Bounds on BHeH⁶⁺ (line with spacings R and 3R/2, R = 1 bohr) carried over from other molecules

Two electrons move in the continuum around fixed nuclei: He, H and B lie on a line in that order, with spacings R and 3R/2, where R = 1. In atomic units Ĥ = h₁ + h₂ + 1/r₁₂, with h = −∇²/2 − 2/r_He − 1/r_H − 5/r_B. Energies omit the nuclear repulsion, 2/1 + 5/1.5 + 10/2.5 ≈ 9.333. The point group is C∞v, of whose rotations about the z axis only multiples of 45° are used to sort the states. How well do certified results for other charges and sizes bound the energy E of its lowest singlet and triplet, with no new integral?

Bounds are rounded outwards (lower ones down, upper ones up), with L/κ and its weighted sum rounded down. Percentages come from the printed numbers.

Let another molecule have the certified lower bound L, and fit on some of these centres when enlarged κ times. Scaling gives κT − ΣZ/r + 1/r₁₂ ≥ L/κ with its charges Z, where T is the kinetic energy. From a library of solved molecules of comparable charge and size, a linear program picks some, with weights w that use no more repulsion than Ĥ has (Σw ≤ 1), and leave a share t = 1 − Σwκ ≥ 0 of T. If charges totalling z are missing once w is rounded down, they and tT are bounded like a hydrogenic atom, which costs z²/t for singlets and 5z²/(8t) for triplets. Then E is at least Σ wL/κ less that cost. Each row names a molecule, its charges and the centres that it is put on, and κ is the first two centres' distance here over that in the molecule (rounded up if irrational). The linear program is run with molecules of up to two and then three centres, and a run is left out if it closes under a tenth of the remaining gap to the direct upper bound below.

singlets of diatomics | L | κ | Z at He | Z at H | Z at B | L/κ | w
BLi⁶⁺ (5, 3) on B, H | −26.053 | 1.5/1.5 = 1 | 0 | 3 | 5 | −26.053 | 1/3
BLi⁶⁺ (5, 3) on B, He | −24.434 | 2.5/2.5 = 1 | 3 | 0 | 5 | −24.434 | 2/3
weighted sum |  | 1 | 2 | 1 | 5 | −24.9737 | 1

No charge is missing, so E ≥ −24.9737. From above, the library's best singlet trial function for this shape, that of BH₂⁵⁺ (1, 1, 5) on He, H, B, with κ = 1, has T ≤ 22.019, 1/r₁₂ ≤ 2.814 and Σ1/r ≥ 0.802 at He, 1.339 at H and 9.371 at B, so E ≤ 22.019 + (2.814 − 2·0.802 − 1.339 − 5·9.371) ≤ −24.965.

triplets of diatomics | L | κ | Z at He | Z at H | Z at B | L/κ | w
BLi⁶⁺ (5, 3) on B, H | −21.731 | 1.5/1.5 = 1 | 0 | 3 | 5 | −21.731 | 1/3
BLi⁶⁺ (5, 3) on B, He | −19.815 | 2.5/2.5 = 1 | 3 | 0 | 5 | −19.815 | 2/3
weighted sum |  | 1 | 2 | 1 | 5 | −20.4537 | 1

No charge is missing, so E ≥ −20.4537.

triplets of up to three centres | L | κ | Z at He | Z at H | Z at B | L/κ | w
CH₂⁶⁺ (1, 1, 6) on He, H, B | −23.999 | 1/1 = 1 | 1 | 1 | 6 | −23.999 | 1/3
BeHe₂⁶⁺ (2, 2, 4) on He, H, B | −16.186 | 1/1 = 1 | 2 | 2 | 4 | −16.186 | 1/3
BLi⁶⁺ (5, 3) on B, He | −19.815 | 2.5/2.5 = 1 | 3 | 0 | 5 | −19.815 | 1/3
weighted sum |  | 1 | 2 | 1 | 5 | −20.0000 | 1

No charge is missing, so E ≥ −20.0000. From above, the library's best triplet trial function for this shape, that of CHeH⁷⁺ (2, 1, 6) on He, H, B, with κ = 1.25, has T ≤ 20.639, 1/r₁₂ ≤ 0.858 and Σ1/r ≥ 1.839 at He, 2.572 at H and 6.927 at B, so E ≤ 20.639/1.25² + (0.858 − 2·1.839 − 2.572 − 5·6.927)/1.25 ≤ −18.812.

Solving this system directly shows the losses. In brackets is each bound's distance from the direct upper bound, relative to the ionization energy (the ion's ground energy, from a separate trial function, less this level's upper bound: −13.969 + 24.970 = 11.001 for ¹Σ⁺, −13.969 + 18.921 = 4.952 for ³Σ⁺):

spin | direct enclosure | direct, without electron repulsion | carried lower bounds | carried upper bound
singlet | [−24.9706401, −24.9706260] | −27.942 (27%) | −24.9737 (0.028%) | −24.965 (0.051%)
triplet | [−18.922195, −18.921818] | −19.572 (13%) | −20.4537 (31%), −20.0000 (22%) | −18.812 (2.2%)

The carried bounds alone put the triplet at least 4.9650 above the singlet.